Moment hierarchy for a compass–Heisenberg-type model on the bilayer kagome lattice, K = (−1, −1, −1), J = 0.1

Spins 1/2 with Pauli matrices σ = (X, Y, Z) sit on the infinite bilayer kagome lattice. Its 2D cell has six sites (A1 to A6), and A2(0,−1) is A2 shifted by (0,−1) cells. Each cell's 15 bonds form three symmetry classes:
class 1, K₁ = −1: x-bonds A1–A2(0,−1), A1–A3(1,−1), A2–A3(1,0), A4–A5, A4–A6, A5–A6 (in a layer, making triangles)
class 2, K₂ = −1: y-bonds A1–A2, A1–A3, A2–A3; z-bonds A4–A5(0,−1), A4–A6(1,−1), A5–A6(1,0) (in a layer, making triangles)
class 3, K₃ = −1: x-bonds A1–A4, A2–A5, A3–A6 (rungs, making dimers)
H = Σ K σᵞᵢσᵞⱼ + J Σ σᵢ·σⱼ counts each bond once, with J = 0.1. Here γ is the bond's own axis. Bound the ground-state energy per site, e.

Bounds and proved ranges are rounded outwards (lower ends down, upper ends up). Gaps and percentages come from the printed numbers.

Let k₁, k₂, k₃ be the means of ⟨σᵞσᵞ⟩ over each class and c₁, c₂, c₃ those of ⟨σ·σ⟩ over each class. Then e = −k₁ − k₂ − 0.5 k₃ + 0.1 c₁ + 0.1 c₂ + 0.05 c₃. A symmetry that permutes the bonds' axes permutes X, Y and Z with them, by a rotation that includes time reversal if the permutation is odd. One bond is diagonal in Bell states, with levels 0.7, 1.1, −0.9, −0.9. Term by term, e ≥ −(5/2) × 0.9 = −2.2500.

Any state bounds e from above. These repeat a unit along the given cell vectors, perhaps with commuting or disjoint gates on top, so that interval arithmetic can evaluate them on the infinite lattice.
optimized unit | repeated by | e ≤
six unentangled spins | (1,0) (0,1) | −1.25 + 10⁻⁶
six spins with 15 commuting gates exp(−iθSᶻSᶻ), one a bond, in local axes | (1,0) (0,1) | −1.3627
one 12-site cluster | (1,0) (1,−2) | −1.3140
one 14-site and one 10-site cluster joined by two 4-site and four 3-site gates | (2,−2) (1,1) | −1.3630

The matrix ⟨P†Q⟩ over any list of operators is positive semidefinite in every state. A ground state averaged over symmetries keeps its energy, so entries can be equated under translations and 12 point operations, and many vanish or coincide by spin symmetries and time reversal. Optimizing over the remaining entries, or moments, is a semidefinite program, whose dual certificate is verified in interval arithmetic. The list is centred on A1, with 1 included, and reach is the sum of an operator's sites' distances from the centre, in bonds. For example, with A1, A2(0,−1), A2, A4 as sites 0 to 3, the matrix's real part includes
P \ Q | X₀ | X₁ | X₂ | iZ₀Y₂ | iZ₀Y₃
X₀ | 1 | k₁ | ⟨X₀X₂⟩ | k₂ | ⟨Y₀Y₃⟩
X₁ | k₁ | 1 | ⟨X₁X₂⟩ | 0 | 0
X₂ | ⟨X₀X₂⟩ | ⟨X₁X₂⟩ | 1 | −⟨Z₀Z₂⟩ | 0
iZ₀Y₂ | k₂ | 0 | −⟨Z₀Z₂⟩ | 1 | ⟨Y₂Y₃⟩
iZ₀Y₃ | ⟨Y₀Y₃⟩ | 0 | 0 | ⟨Y₂Y₃⟩ | 1

rung | operators added (how many) | moments | e ≥ | relative gap to −1.3630 | seconds
1 | X, Y, Z to reach 1 (18); H's own bond strings to reach 1 (15) | 17 | −1.4431 | 5.9% | <0.1
2 | X, Y, Z to reach 2 (54); H's own bond strings to reach 2 (21) | 111 | −1.4417 | 5.8% | <0.1
3 | other Pauli strings on bonds to reach 2 (42) | 153 | −1.4025 | 2.9% | <0.1
4 | products of spins two steps apart to reach 2 (180) | 1141 | −1.3956 | 2.4% | 0.8
5 | three-spin products to reach 2 (270) | 1141 | −1.3814 | 1.3% | 0.7
6 | H's own bond strings to reach 6 (225); other Pauli strings on bonds to reach 4 (174); three-spin products to reach 3 (702) | 6837 | −1.3659 | 0.21% | 100
Three-spin products live on connected triples.

Starting from rung 5's −1.3814, each group of operators is either dropped or extended by one shell, and the extensions' gains were used to choose rung 6:
operators | e ≥ if dropped | next reach (how many) | moments | e ≥ if extended
X, Y, Z | −1.3814 | not run | – | –
H's own bond strings | −1.3814 | 3 (69) | 1966 | −1.3728
other Pauli strings on bonds | −1.3814 | 3 (138) | 2223 | −1.3719
products of spins two steps apart | −1.3849 | 3 (288) | 2553 | −1.3779
three-spin products | −1.3956 | 3 (702) | 2988 | −1.3668
Dropping three-spin products costs most, 0.0142 or 77% of that rung's gap. Of the extensions that were run, that of three-spin products gains most, 0.0146 or 79% of that rung's gap. Adding other Pauli strings on bonds gained 0.0392 at first, but none of that is lost by dropping them now.

Rung 6 raises the −2.2500 found by hand to −1.3659, with a separate certificate that isn't printed. So −1.3659 ≤ e ≤ −1.3630, which is 0.1130 to 0.1159 below the unentangled state's −1.25. Minimizing and maximizing a mean under rung 5 and e ≤ −1.3630 bounds it too.
symmetry-averaged mean | rung 6, uncertified | best trial state | proved range
k₁ | 0.886 | 0.898 | 0.708 to 0.944
k₂ | 0.269 | 0.251 | 0.190 to 0.497
k₃ | 0.882 | 0.898 | not run
c₁ | 0.873 | 0.896 | not run
c₂ | 0.993 | 1.000 | not run
c₃ | 0.874 | 0.895 | 0.589 to 0.953

At other values of J, rung 5 and a state with commuting gates, its repeating unit and angles chosen afresh for each row, give these bounds, beside some of the rung's uncertified means:
J | e ≥ | e ≤ | relative gap | c₁ | c₂ | c₃
−0.5 | −2.8194 | −2.8123 | 0.25% | 0.97 | 1.00 | 0.96
−0.3 | −2.3308 | −2.3232 | 0.33% | 0.96 | 1.00 | 0.95
−0.1 | −1.8480 | −1.8388 | 0.50% | 0.93 | 1.00 | 0.92
0.3 | −1.0599 | −0.9918 | 6.9% | 0.55 | 0.39 | 0.11
0.5 | −0.8948 | −0.8021 | 12% | 0.42 | 0.30 | −0.22
0.9 | −1.5472 | −1.3057 | 18% | −0.74 | −0.79 | −1.87